Temple's bound for Be₂He₂H₄¹⁵⁺ as a piece of the simple cubic lattice

Nuclei 1–8, of charges 2, 1, 4, 4, 1, 1, 1, 2, are fixed at (0,0,0), (0,1,0), (0,2,0), (0,2,1), (1,1,0), (1,1,1), (1,2,1) and (2,2,1), in units of 0.5. An electron in ℝ³, at distances r₁, …, r₈ from them, has H = −½Δ − 2/r₁ − 1/r₂ − 4/r₃ − 4/r₄ − 1/r₅ − 1/r₆ − 1/r₇ − 2/r₈ in atomic units. We enclose its ground energy E from a trial function's mean ⟨H⟩ and variance σ².

Bounds are rounded outwards (lower ones down, upper ones up), and gaps come from the printed numbers. Each basis's ⟨H⟩ and Eckart's numerator are rounded up, and ρ and Eckart's denominator down.

The point group C₂ makes the sites within {1,8}, {2,7}, {3,4} and {5,6} equivalent. The distances, which the sums use unrounded, are
site | to 1 | to 2 | to 3 | to 4 | to 5 | to 6 | to 7 | to 8 | others' charge/distance, summed | ⟨H⟩ in its 1s orbital
1 | 0 | 0.5 | 1 | 1.12 | 0.707 | 0.866 | 1.22 | 1.5 | 14.3 | −15.1
2 | 0.5 | 0 | 0.5 | 0.707 | 0.5 | 0.707 | 0.866 | 1.22 | 23.9 | −13.0
3 | 1 | 0.5 | 0 | 0.5 | 0.707 | 0.866 | 0.707 | 1.12 | 17.8 | −25.2
5 | 0.707 | 0.5 | 0.707 | 0.866 | 0 | 0.5 | 0.707 | 0.866 | 20.8 | −12.7

The ground state has no node, so the group leaves it unchanged, and all trial functions below are invariant too. If ρ is at most the next level of that symmetry, then ⟨(H−E)(H−ρ)⟩ ≥ 0, so E ≥ ⟨H⟩ − σ²/(ρ − ⟨H⟩) once ⟨H⟩ < ρ. Birman–Schwinger with N Sturmian shells on each of the 8 sites and a bounded tail certifies these floors under the first three such levels:
N | lowest | second | third | time
2 | −34.8 | −23.5 | −21.5 | 20 ms
4 | −28.9 | −19.4 | −14.4 | 30 ms
6 | −28.2 | −19.1 | −13.9 | 0.1 s
8 | −28.1 | −19.0 | −13.8 | 0.7 s
9 | −27.99 | −18.95 | −13.77 | 1.8 s
So take ρ = −19.

As a first trial function u, add up
e^(−2.5rᵢ²) + e^(−20rᵢ²) for i = 2,7;
2e^(−2.5rᵢ²) + 10e^(−20rᵢ²) for i = 3,4.
With T = −½Δ and V = T − H, normalized u has ⟨T⟩ = 7.77, ⟨V⟩ = 34.24, ‖Tu‖² = 252, 2⟨Tu,Vu⟩ = 867 and ⟨V²⟩ = 1438. So ⟨H⟩ is in [−26.47, −26.46] and σ² = ‖Hu‖² − ⟨H⟩² ≈ 252 − 867 + 1438 − 701, from unrounded integrals, is at most 123, which gives E ≥ −26.47 − 123/7.46 ≥ −43.0.

Now give each site Gaussians with exponents 0.5×2.5ʲ, j = 0–31 for s, 1–10 for p, 1–6 for d and 2–4 for f, and keep their combinations of that symmetry; the interval integrals take 21 s. Temple uses the Ritz vector, and Lehmann's bound is Temple's maximized over the basis, which grows in j or in angular momentum, whichever gives the smaller σ². The split is the percentage of σ² within 0.025 of a site, from 0.025 to 0.25, and beyond 0.25 (uncertified).
basis | size | ⟨H⟩ | σ² ≤ | split | Temple | Lehmann | its gap/(−E)
s, j≤3 | 16 | −26.92 | 102 | 35/52/13 | −39.8 | −33.9 | 25%
s, j≤6 | 28 | −27.54 | 62.8 | 74/18/8 | −34.9 | −31.8 | 15%
s, j≤10 | 44 | −27.56 | 19.8 | 53/21/26 | −29.9 | −29.5 | 7.0%
s, j≤15 | 64 | −27.56 | 10.5 | 12/39/49 | −28.8 | −28.7 | 4.1%
sp, j≤15 | 184 | −27.898 | 1.50 | 70/13/17 | −28.07 | −28.05 | 0.54%
sp, j≤20 | 204 | −27.8983 | 0.567 | 21/34/45 | −27.963 | −27.954 | 0.20%
spd, j≤20 | 324 | −27.9046 | 0.122 | 88/6/6 | −27.919 | −27.918 | 0.048%
spd, j≤25 | 344 | −27.90468 | 0.0267 | 43/28/29 | −27.9077 | −27.9074 | 0.0097%
spdf, j≤25 | 428 | −27.90479 | 0.0128 | 86/8/6 | −27.9063 | −27.9062 | 0.0051%
spdf, j≤31 | 452 | −27.904794 | 0.00270 | 34/39/27 | −27.90510 | −27.90505 | 0.00092%
In the last row Temple's bound is 0.00270/8.90 ≈ 0.00030 under ⟨H⟩, and beats the Sturmian floor −27.99.

Raising the top exponent from 4.4×10⁹ to 1.1×10¹² divides σ² by 4.7 and lifts Temple's bound by 0.0012, while the unrounded ⟨H⟩ moves by less than 10⁻⁹. A missing cusp costs variance in proportion to (charge × ψ)² at the site. The best ψ has |ψ| = 0.099 at {1,8}, |ψ| = 0.69 at {2,7}, |ψ| = 3.5 at {3,4} and |ψ| = 0.33 at {5,6}, which, counting every site, predicts shares of <1%, <1%, 100% and <1%; within 0.025 of the sites, the row spd, j≤20 has <1%, <1%, 100% and <1%. In the row s, j≤3, Lehmann's vector cuts Temple's error, measured from −27.904794, 2.0-fold although only 51% of it is the wanted state; 42% is the last row's second Ritz state, at −18.9.

Leaving out some of the 452 functions moves the two unrounded bounds as follows:
left out | ⟨H⟩ rises by | Lehmann falls by
j>10 | 7.9×10⁻⁵ | 0.42
exponents up to 1.25 | 8.3×10⁻⁶ | 3.6×10⁻⁵
p | 0.0078 | 0.096
d | 0.0039 | 0.025
f | 0.00011 | 0.0012
those on {1,8} | 0.00016 | 0.0011
those on {2,7} | 0.0020 | 0.025
those on {3,4} | 0.62 | 1.0
those on {5,6} | 0.00057 | 0.0039

With ρ = −23.5 from N = 2, Temple's last gap would be 0.00061 in place of 0.00030. Ignoring symmetry, ρ couldn't exceed the first excited level, about −20.39 (uncertified), which would widen the gap at least 1.1-fold. Lehmann's method with two levels under ρ = −13.8 gives E ≥ −27.90496. Its floor for the second level of this symmetry, with the second Ritz value, puts that level in [−18.91070, −18.91043], which is [8.99409, 8.99453] above E. By Eckart's inequality, at most (⟨H⟩ − E)/(ρ − E) ≤ 0.00017/8.90 ≤ 2.0×10⁻⁵ of the last Ritz vector's squared norm lies outside the true state. Altogether −27.90496 ≤ E ≤ −27.904794.